What the relaxed density matrices get wrong

Example 1: fluoramine, in 6-31G*

Fluoramine (FH₂N, SMILES NF). Its nuclei are fixed at these points, in Å:
N −0.663 0.132 0
F 0.731 −0.019 0
H3 −0.969 −0.38 −0.83
H4 −0.969 −0.38 0.83
We keep 14 electrons in 30 localized RHF/6-31G* orbitals, and freeze 4 core electrons. Filled in Hartree–Fock: 1 = sp(N), 2 = σ(N–F), 3 = σ(N–H3), 4 = σ(N–H4), 5 = s(F), 6 = pz(F), 7 = p(F). Empty: 8 = σ*(N–F), 9 = σ*(N–H3), 10 = σ*(N–H4). Outer (empty, and beyond the valence shells): 11–19 = s, px, py, pz, dxy, dyz, dz², dxz, dx²−y² on N; 20–28 = s, px, py, pz, dxy, dyz, dz², dxz, dx²−y² on F; 29 = s on H3; 30 = s on H4.

H is the Hamiltonian in these orbitals, defined by its integrals rounded to doubles, and E₀ is its lowest singlet energy, in this finite basis and not the continuum. Energies are in millihartree, measured from the Hartree–Fock energy, rounded to −154.95229 hartree. Hartree–Fock means the solution that our iterations reach, which need not be the lowest. Bounds are proved, rounding errors included, and other numbers are only computed. The bounds are rounded outwards, and the windows between them come from the printed numbers. A solve can stop short of its optimum, usually by under 0.1 millihartree, so two solves of the same program can differ slightly.

A lower bound L comes from a semidefinite program that writes H − L as a sum of squares, plus terms that vanish at this electron number and spin. The P, Q and G conditions supply the squares O†O in which O is a sum of terms a_p a_q (P), of terms a†_p a†_q (Q), or of terms a†_p a_q and a constant (G). The T2′ condition supplies (C + u)†(C + u) + (C + v)(C + v)†, whose three-body parts cancel. Here C is a sum of cubic terms a†_p a_q a_r, and u and v are sums of single annihilators. The T1 condition supplies C†C + CC† with C a sum of terms a_p a_q a_r. For a singlet, T1 and T2′ each split by the spin of C, into a doublet and a quartet part. The quartet part of T2′ has no u or v, so it is plain T2. The dual program minimizes the energy over one- and two-electron density matrices that give the vanishing terms a zero mean and no allowed square a negative one. No real state need have these relaxed density matrices. A square's mean is a quadratic form in its coefficients, so each condition says that this form's matrix has no negative eigenvalue. To write it, we normal-order the terms with respect to Hartree–Fock, and count distinct products of spin-orbital operators as orthonormal.

An upper bound comes from a trial state, for which we try two or more choices of orbitals and starting point, suggested by a rough solve with the whole T2′ doublet, and keep the most promising. Apart from the bound, we compute the state's second-order perturbation correction, from a random sample of its terms if there are too many to sum. After the rough solve, each solve starts near the trial state's density matrices or from an earlier solution, so a relaxed value that hardly affects the lower bound can stay too close to the trial state's.

A selected-CI trial state of about 2 million determinants in localized orbitals gives E₀ ≤ −355.7, and second-order perturbation theory would lower its energy by 2.1. In the tables of lower bounds, each row adds its own conditions to P, Q and G. T2′ there means its doublet part. Some rows restrict the index triples pqr of C, but not u and v. Occupied means filled in Hartree–Fock, and outer orbitals are the empty ones beyond the valence shells. Before the bound comes the lowest eigenvalue of the added matrix at the relaxed density matrices of P, Q and G, in thousandths. A negative eigenvalue is a violation, and any above −0.05 is shown as 0.
conditions | T2′ triples | lowest eigenvalue | E₀ ≥ | window
(a) P, Q and G alone | 0 | – | −448.0 | 92.3
(b) T1 | – | −6.5 | −434.8 | 79.1
(c) T2 quartet | – | −6.4 | −417.2 | 61.5
(d) T2′ with p occupied | 6300 | −22.1 | −409.8 | 54.1
(e) T2′ with at least one index occupied | 14833 | −24.3 | −363.3 | 7.6
(f) T2′ in full | 27000 | −24.8 | −360.2 | 4.5

To see how each relaxation gets below the truth, we compare its density matrices with the trial state's, which are themselves only approximate. Write H as its Hartree–Fock energy plus the Fock operator and the repulsion, both normal-ordered with respect to Hartree–Fock. The class (pq|rs) holds the repulsion's terms that move one electron from q to p and another from s to r, and their adjoints, where f is a filled spin orbital and e an empty one. These are their means.
part of H | trial state | (a) | (b) | (c) | (d) | (e) | (f)
Fock operator | 390.5 | 540.4 | 525.4 | 510.3 | 515.9 | 419.6 | 407.7
(fe|fe), double excitations | −692.9 | −879.6 | −853.9 | −819.5 | −797.4 | −712.9 | −706.3
(fe|ef), exchange between a hole and a particle | 118.0 | 162.5 | 155.9 | 148.6 | 148.2 | 124.5 | 121.5
(ff|ee), attraction between a hole and a particle | −325.7 | −810.3 | −770.9 | −714.4 | −586.8 | −385.1 | −349.1
(ff|ff), scattering of two holes | 87.3 | 289.6 | 283.1 | 247.8 | 181.3 | 109.0 | 94.7
(ee|ee), scattering of two particles | 85.9 | 291.9 | 267.4 | 247.0 | 184.3 | 105.7 | 93.3
(ff|fe), a hole making a particle–hole pair | −9.0 | −23.4 | −27.8 | −21.0 | −20.2 | −12.3 | −10.3
(ee|fe), a particle making a particle–hole pair | −9.9 | −19.1 | −13.9 | −16.1 | −34.9 | −11.9 | −11.6
total, before rounding | −355.7 | −448.0 | −434.7 | −417.2 | −409.7 | −363.3 | −360.1

The Fock operator charges for moving electrons. These are the changes in occupation from Hartree–Fock, in thousandths, for some of the orbitals.
orbital | trial state | (a) | (b) | (c) | (d) | (e) | (f)
1 sp(N) | −36 | −70 | −66 | −60 | −57 | −42 | −38
2 σ(N–F) | −54 | −61 | −63 | −61 | −69 | −57 | −56
3 σ(N–H3) | −32 | −42 | −42 | −41 | −45 | −35 | −34
5 s(F) | −16 | −23 | −23 | −21 | −25 | −18 | −17
6 pz(F) | −23 | −35 | −34 | −35 | −34 | −25 | −24
7 p(F) | −23 | −40 | −38 | −37 | −34 | −25 | −24
8 σ*(N–F) | 56 | 87 | 87 | 84 | 107 | 64 | 59
9 σ*(N–H3) | 25 | 38 | 36 | 35 | 35 | 28 | 27
11 outer s(N) | 4.4 | 5.9 | 6.0 | 5.7 | 5.3 | 4.8 | 4.7
12 outer px(N) | 3.4 | 5.9 | 6.1 | 5.6 | 5.4 | 4.0 | 3.8
15 outer dxy(N) | 4.6 | 7.0 | 6.6 | 6.4 | 5.5 | 5.0 | 4.9
20 outer s(F) | 7.0 | 9.9 | 9.1 | 9.0 | 8.3 | 7.4 | 7.3
21 outer px(F) | 6.2 | 8.1 | 8.0 | 7.7 | 7.5 | 6.6 | 6.4
24 outer dxy(F) | 4.2 | 6.3 | 5.8 | 5.8 | 5.0 | 4.5 | 4.4
29 outer s(H3) | 2.0 | 3.6 | 3.9 | 3.5 | 3.3 | 2.3 | 2.2

Next we sort the amplitudes ⟨a†_a↑ a†_b↓ a_j↓ a_i↑⟩ of the double excitations by their size in the trial state. The entries are the sums of their squares, in thousandths.
size (leaving out those under 0.0003) | number | trial state | (a) | (b) | (c) | (d) | (e) | (f)
over 0.03 | 9 | 32.1 | 46.7 | 41.4 | 41.7 | 38.7 | 33.8 | 32.8
0.01 to 0.03 | 112 | 29.3 | 47.3 | 45.9 | 40.9 | 40.9 | 31.1 | 30.4
0.003 to 0.01 | 605 | 17.4 | 49.4 | 40.6 | 33.3 | 28.9 | 18.9 | 18.4
0.001 to 0.003 | 1739 | 5.02 | 16.3 | 13.4 | 11.1 | 9.07 | 5.67 | 5.52
0.0003 to 0.001 | 4370 | 1.43 | 10.3 | 7.52 | 6.15 | 3.88 | 1.79 | 1.72

Last, in each class, some of the single means that P, Q and G get most wrong. Each is of a†_p↑ a†_r↓ a_s↓ a_q↑, normal-ordered and in thousandths, and comes after its coefficient (pq|rs) in H.

Double excitations:
p,q,r,s | (pq|rs) | trial state | (a) | (b) | (c) | (d) | (e) | (f)
1,8,1,8: sp(N), σ*(N–F), sp(N), σ*(N–F) | 47 | −39.3 | −59.5 | −51.2 | −58.8 | −52.8 | −45.3 | −41.2
3,9,3,9: σ(N–H3), σ*(N–H3), σ(N–H3), σ*(N–H3) | 171 | −79.0 | −97.6 | −89.6 | −89.3 | −85.1 | −80.7 | −79.7
5,24,5,24: s(F), outer dxy(F), s(F), outer dxy(F) | 62 | −9.2 | −29.3 | −25.7 | −18.6 | −19.5 | −9.5 | −9.4
5,25,5,25: s(F), outer dyz(F), s(F), outer dyz(F) | 50 | −6.9 | −28.4 | −23.4 | −18.7 | −17.4 | −7.2 | −7.0
5,26,5,26: s(F), outer dz²(F), s(F), outer dz²(F) | 55 | −7.7 | −28.2 | −23.8 | −18.5 | −18.0 | −7.9 | −7.8
5,27,5,27: s(F), outer dxz(F), s(F), outer dxz(F) | 62 | −9.3 | −29.2 | −25.7 | −18.8 | −19.5 | −9.6 | −9.5
5,28,5,28: s(F), outer dx²−y²(F), s(F), outer dx²−y²(F) | 63 | −9.2 | −27.7 | −24.9 | −18.1 | −19.2 | −9.4 | −9.3

Exchange between a hole and a particle:
p,q,r,s | (pq|rs) | trial state | (a) | (b) | (c) | (d) | (e) | (f)
2,8,15,7: σ(N–F), σ*(N–F), outer dxy(N), p(F) | 25 | 1.4 | 2.9 | 2.5 | 2.4 | 2.3 | 1.5 | 1.5
2,8,18,6: σ(N–F), σ*(N–F), outer dxz(N), pz(F) | 27 | 1.5 | 2.9 | 2.5 | 2.4 | 2.3 | 1.6 | 1.5
6,8,8,6: pz(F), σ*(N–F), σ*(N–F), pz(F) | 25 | −0.3 | −1.9 | −2.2 | −0.3 | 0.4 | −0.4 | −0.4

Attraction between a hole and a particle:
p,q,r,s | (pq|rs) | trial state | (a) | (b) | (c) | (d) | (e) | (f)
1,1,8,8: sp(N), sp(N), σ*(N–F), σ*(N–F) | 560 | −3.9 | −15.8 | −14.2 | −15.2 | −10.9 | −6.3 | −4.6
2,2,8,8: σ(N–F), σ(N–F), σ*(N–F), σ*(N–F) | 713 | −14.2 | −21.8 | −21.6 | −22.3 | −24.6 | −15.8 | −14.9

Scattering of two holes:
p,q,r,s | (pq|rs) | trial state | (a) | (b) | (c) | (d) | (e) | (f)
1,1,1,1: sp(N), sp(N), sp(N), sp(N) | 766 | 9.2 | 17.5 | 18.1 | 15.2 | 15.9 | 11.2 | 9.8
1,1,6,6: sp(N), sp(N), pz(F), pz(F) | 322 | 0.3 | 10.4 | 6.4 | 8.6 | 2.9 | 1.1 | 0.4
1,1,7,7: sp(N), sp(N), p(F), p(F) | 325 | 0.3 | 8.9 | 5.8 | 9.1 | 3.1 | 1.2 | 0.5
3,3,3,3: σ(N–H3), σ(N–H3), σ(N–H3), σ(N–H3) | 783 | 9.3 | 16.7 | 16.0 | 13.4 | 13.5 | 9.9 | 9.6

Scattering of two particles:
p,q,r,s | (pq|rs) | trial state | (a) | (b) | (c) | (d) | (e) | (f)
8,8,8,8: σ*(N–F), σ*(N–F), σ*(N–F), σ*(N–F) | 711 | 16.8 | 26.8 | 29.4 | 27.3 | 29.5 | 20.4 | 17.7
8,8,9,9: σ*(N–F), σ*(N–F), σ*(N–H3), σ*(N–H3) | 473 | 1.2 | 6.9 | 7.6 | 6.1 | 2.7 | 2.2 | 1.4
9,9,9,9: σ*(N–H3), σ*(N–H3), σ*(N–H3), σ*(N–H3) | 657 | 7.6 | 12.9 | 11.2 | 10.5 | 10.3 | 8.1 | 7.9

A hole making a particle–hole pair:
p,q,r,s | (pq|rs) | trial state | (a) | (b) | (c) | (d) | (e) | (f)
1,8,2,1: sp(N), σ*(N–F), σ(N–F), sp(N) | 27 | −0.1 | −2.1 | −0.7 | −1.0 | −0.5 | −0.3 | −0.2
1,1,4,10: sp(N), sp(N), σ(N–H4), σ*(N–H4) | 141 | −0.2 | −1.7 | −1.3 | −1.0 | −0.7 | −0.3 | −0.3

A particle making a particle–hole pair:
p,q,r,s | (pq|rs) | trial state | (a) | (b) | (c) | (d) | (e) | (f)
1,9,8,10: sp(N), σ*(N–H3), σ*(N–F), σ*(N–H4) | −13 | 0.2 | 1.2 | 0.9 | 0.8 | 2.4 | 0.3 | 0.3
3,9,8,12: σ(N–H3), σ*(N–H3), σ*(N–F), outer px(N) | −59 | 0.6 | 1.5 | 1.5 | 1.3 | 3.2 | 0.8 | 0.7
6,23,8,21: pz(F), outer pz(F), σ*(N–F), outer px(F) | 87 | −0.1 | −0.9 | −0.8 | −0.7 | −1.3 | −0.2 | −0.2

With P, Q and G alone, 15 of the 24 errors here that have a nonzero coefficient lower the energy. Over whole classes, that relaxation's errors are 149.9 in the Fock operator, −186.7 in the double excitations, 44.5 in the exchange, −484.6 + 202.3 + 206.0 = −76.3 in the attraction and scattering together, and −14.4 − 9.2 = −23.6 in the last two classes.

Example 2: fluoramine with its N–F bond stretched to 2.45 Å, in 6-31G

The definitions and methods carry over from above, with every symbol now referring to this example.

Fluoramine (FH₂N, SMILES NF), with its N–F bond stretched from 1.40 to 2.45 Å. Its nuclei are fixed at these points, in Å:
N −1.184 0.189 0
F 1.252 −0.075 0
H3 −1.49 −0.323 −0.83
H4 −1.49 −0.323 0.83
We keep 14 electrons in 20 localized RHF/6-31G orbitals, and freeze 4 core electrons. Filled in Hartree–Fock: 1 = sp(N), 2 = σ(N–F), 3 = σ(N–H3), 4 = σ(N–H4), 5 = s(F), 6 = pz(F), 7 = p(F). Empty: 8 = σ*(N–F), 9 = σ*(N–H3), 10 = σ*(N–H4). Outer (empty, and beyond the valence shells): 11–14 = s, px, py, pz on N; 15–18 = s, px, py, pz on F; 19 = s on H3; 20 = s on H4.

Energies are in millihartree, measured from the Hartree–Fock energy, rounded to −154.74031 hartree.

We use the doublet part of T2′, in which C has spin ½ and is a sum of terms E_pq a_r, where E_pq = a†_p↑ a_q↑ + a†_p↓ a_q↓.

A selected-CI trial state of about 2 million determinants in atom-centred orbitals gives E₀ ≤ −352.4, and second-order perturbation theory would lower its energy by 0.14.
conditions | T2′ triples | lowest eigenvalue | E₀ ≥ | window
(a) P, Q and G alone | 0 | – | −408.3 | 55.9
(b) T2′ with p empty and q and r occupied, or the reverse | 1820 | −9.2 | −400.8 | 48.4
(c) T2′ with at most one outer index | 4000 | −23.1 | −365.7 | 13.3
(d) T2′ in full | 8000 | −26.8 | −357.0 | 4.6

part of H | trial state | (a) | (b) | (c) | (d)
Fock operator | 481.2 | 614.1 | 640.0 | 523.7 | 507.8
(fe|fe), double excitations | −533.2 | −577.4 | −525.7 | −539.5 | −524.0
(fe|ef), exchange between a hole and a particle | 235.5 | 245.9 | 242.9 | 235.3 | 236.3
(ff|ee), attraction between a hole and a particle | −793.2 | −1100.7 | −1112.1 | −859.6 | −817.3
(ff|ff), scattering of two holes | 223.2 | 329.7 | 322.5 | 242.3 | 227.8
(ee|ee), scattering of two particles | 214.7 | 327.5 | 323.5 | 234.1 | 217.4
(ff|fe), a hole making a particle–hole pair | −83.7 | −123.4 | −147.7 | −102.0 | −102.7
(ee|fe), a particle making a particle–hole pair | −96.9 | −124.0 | −144.1 | −100.3 | −101.9
total, before rounding | −352.4 | −408.4 | −400.7 | −365.9 | −356.6
A total can fall slightly below its proved lower bound, as the relaxed density matrices aren't fully converged.

These are the changes in occupation from Hartree–Fock, in thousandths, for some of the orbitals.
orbital | trial state | (a) | (b) | (c) | (d)
1 sp(N) | −61 | −120 | −126 | −84 | −77
2 σ(N–F) | −603 | −502 | −485 | −556 | −592
3 σ(N–H3) | −34 | −43 | −44 | −35 | −35
5 s(F) | −12 | −15 | −15 | −12 | −13
6 pz(F) | −15 | −86 | −116 | −40 | −27
7 p(F) | −21 | −112 | −151 | −53 | −36
8 σ*(N–F) | 625 | 723 | 788 | 646 | 656
9 σ*(N–H3) | 31 | 41 | 40 | 33 | 32
11 outer s(N) | 7.6 | 9.0 | 8.8 | 8.4 | 7.6
12 outer px(N) | 13 | 15 | 16 | 14 | 13
15 outer s(F) | 9 | 13 | 12 | 10 | 9
16 outer px(F) | 12 | 15 | 16 | 14 | 13
19 outer s(H3) | 3.0 | 4.3 | 3.9 | 3.7 | 3.0

Next we sort the amplitudes ⟨a†_a↑ a†_b↓ a_j↓ a_i↑⟩ of the double excitations by their size in the trial state.
size (leaving out those under 0.0003) | number | trial state | (a) | (b) | (c) | (d)
over 0.03 | 13 | 164 | 114 | 93.8 | 135 | 140
0.01 to 0.03 | 90 | 25.7 | 40.3 | 29.6 | 27.5 | 25.5
0.003 to 0.01 | 238 | 7.05 | 16.0 | 12.9 | 8.20 | 7.11
0.001 to 0.003 | 489 | 1.70 | 6.37 | 3.34 | 2.24 | 1.82
0.0003 to 0.001 | 907 | 0.32 | 4.1 | 0.98 | 0.45 | 0.36

Last, in each class, some of the single means that P, Q and G get most wrong.

Double excitations:
p,q,r,s | (pq|rs) | trial state | (a) | (b) | (c) | (d)
1,9,1,9: sp(N), σ*(N–H3), sp(N), σ*(N–H3) | 33 | −19.2 | −35.1 | −32.3 | −21.0 | −19.5
1,9,1,10: sp(N), σ*(N–H3), sp(N), σ*(N–H4) | −22 | 12.2 | 33.8 | 22.8 | 13.8 | 12.9
1,8,7,8: sp(N), σ*(N–F), p(F), σ*(N–F) | 0 | 13.3 | 29.8 | 27.9 | 21.2 | 20.1
2,8,1,8: σ(N–F), σ*(N–F), sp(N), σ*(N–F) | −5 | 87.4 | 66.1 | 57.6 | 66.5 | 75.5
2,8,2,8: σ(N–F), σ*(N–F), σ(N–F), σ*(N–F) | 203 | −352.4 | −271.1 | −241.1 | −316.2 | −322.7
2,16,2,16: σ(N–F), outer px(F), σ(N–F), outer px(F) | 124 | −5.4 | −20.2 | −27.8 | −10.2 | −7.2
4,10,4,10: σ(N–H4), σ*(N–H4), σ(N–H4), σ*(N–H4) | 171 | −81.1 | −99.1 | −93.7 | −82.9 | −81.9
5,18,6,15: s(F), outer pz(F), pz(F), outer s(F) | 48 | −13.1 | −28.1 | −20.6 | −15.7 | −14.6
5,17,7,15: s(F), outer py(F), p(F), outer s(F) | 48 | −13.0 | −27.8 | −20.2 | −15.6 | −14.4

Exchange between a hole and a particle:
p,q,r,s | (pq|rs) | trial state | (a) | (b) | (c) | (d)
2,8,8,2: σ(N–F), σ*(N–F), σ*(N–F), σ(N–F) | 203 | 57.1 | 48.9 | 45.6 | 53.1 | 60.1
6,8,8,6: pz(F), σ*(N–F), σ*(N–F), pz(F) | 13 | −0.1 | 26.0 | 38.8 | 8.7 | 5.9
7,8,8,7: p(F), σ*(N–F), σ*(N–F), p(F) | 13 | 2.0 | 31.9 | 47.0 | 12.7 | 8.6

Attraction between a hole and a particle:
p,q,r,s | (pq|rs) | trial state | (a) | (b) | (c) | (d)
1,1,8,8: sp(N), sp(N), σ*(N–F), σ*(N–F) | 548 | −19.6 | −43.7 | −45.9 | −29.6 | −24.4
2,1,8,8: σ(N–F), sp(N), σ*(N–F), σ*(N–F) | 7 | 57.4 | 47.5 | 48.9 | 47.1 | 52.9
2,2,8,8: σ(N–F), σ(N–F), σ*(N–F), σ*(N–F) | 452 | −230.3 | −194.6 | −188.5 | −210.9 | −219.6
7,7,8,8: p(F), p(F), σ*(N–F), σ*(N–F) | 388 | −3.5 | −14.5 | −19.2 | −6.5 | −5.0

Scattering of two holes:
p,q,r,s | (pq|rs) | trial state | (a) | (b) | (c) | (d)
1,1,7,7: sp(N), sp(N), p(F), p(F) | 213 | 0.6 | 14.3 | 15.8 | 3.6 | 1.5
2,2,1,2: σ(N–F), σ(N–F), sp(N), σ(N–F) | 10 | −52.9 | −34.5 | −32.5 | −39.1 | −47.9
2,2,2,2: σ(N–F), σ(N–F), σ(N–F), σ(N–F) | 595 | 220.2 | 166.7 | 154.4 | 196.7 | 205.1

Scattering of two particles:
p,q,r,s | (pq|rs) | trial state | (a) | (b) | (c) | (d)
8,8,8,8: σ*(N–F), σ*(N–F), σ*(N–F), σ*(N–F) | 573 | 239.8 | 228.4 | 232.0 | 229.3 | 233.8
8,16,8,16: σ*(N–F), outer px(F), σ*(N–F), outer px(F) | 62 | 2.6 | −3.6 | −1.5 | 1.8 | 1.5

A hole making a particle–hole pair:
p,q,r,s | (pq|rs) | trial state | (a) | (b) | (c) | (d)
2,8,2,2: σ(N–F), σ*(N–F), σ(N–F), σ(N–F) | −153 | 105.7 | 81.6 | 75.3 | 96.5 | 106.9
7,7,8,2: p(F), p(F), σ*(N–F), σ(N–F) | −253 | 0.5 | 19.0 | 27.3 | 8.6 | 5.7

A particle making a particle–hole pair:
p,q,r,s | (pq|rs) | trial state | (a) | (b) | (c) | (d)
2,8,8,12: σ(N–F), σ*(N–F), σ*(N–F), outer px(N) | −87 | −9.0 | −3.0 | −1.9 | −7.4 | −8.7
2,16,8,16: σ(N–F), outer px(F), σ*(N–F), outer px(F) | −82 | −1.2 | 7.5 | 7.6 | 1.0 | 0.4
4,8,8,10: σ(N–H4), σ*(N–F), σ*(N–F), σ*(N–H4) | 25 | −6.5 | −13.2 | −18.7 | −7.3 | −7.3
8,8,8,2: σ*(N–F), σ*(N–F), σ*(N–F), σ(N–F) | 69 | −103.9 | −113.0 | −118.9 | −107.4 | −112.4

With P, Q and G alone, 18 of the 26 errors here that have a nonzero coefficient lower the energy. Over whole classes, that relaxation's errors are 132.9 in the Fock operator, −44.2 in the double excitations, 10.4 in the exchange, −307.5 + 106.5 + 112.8 = −88.2 in the attraction and scattering together, and −39.7 − 27.1 = −66.8 in the last two classes.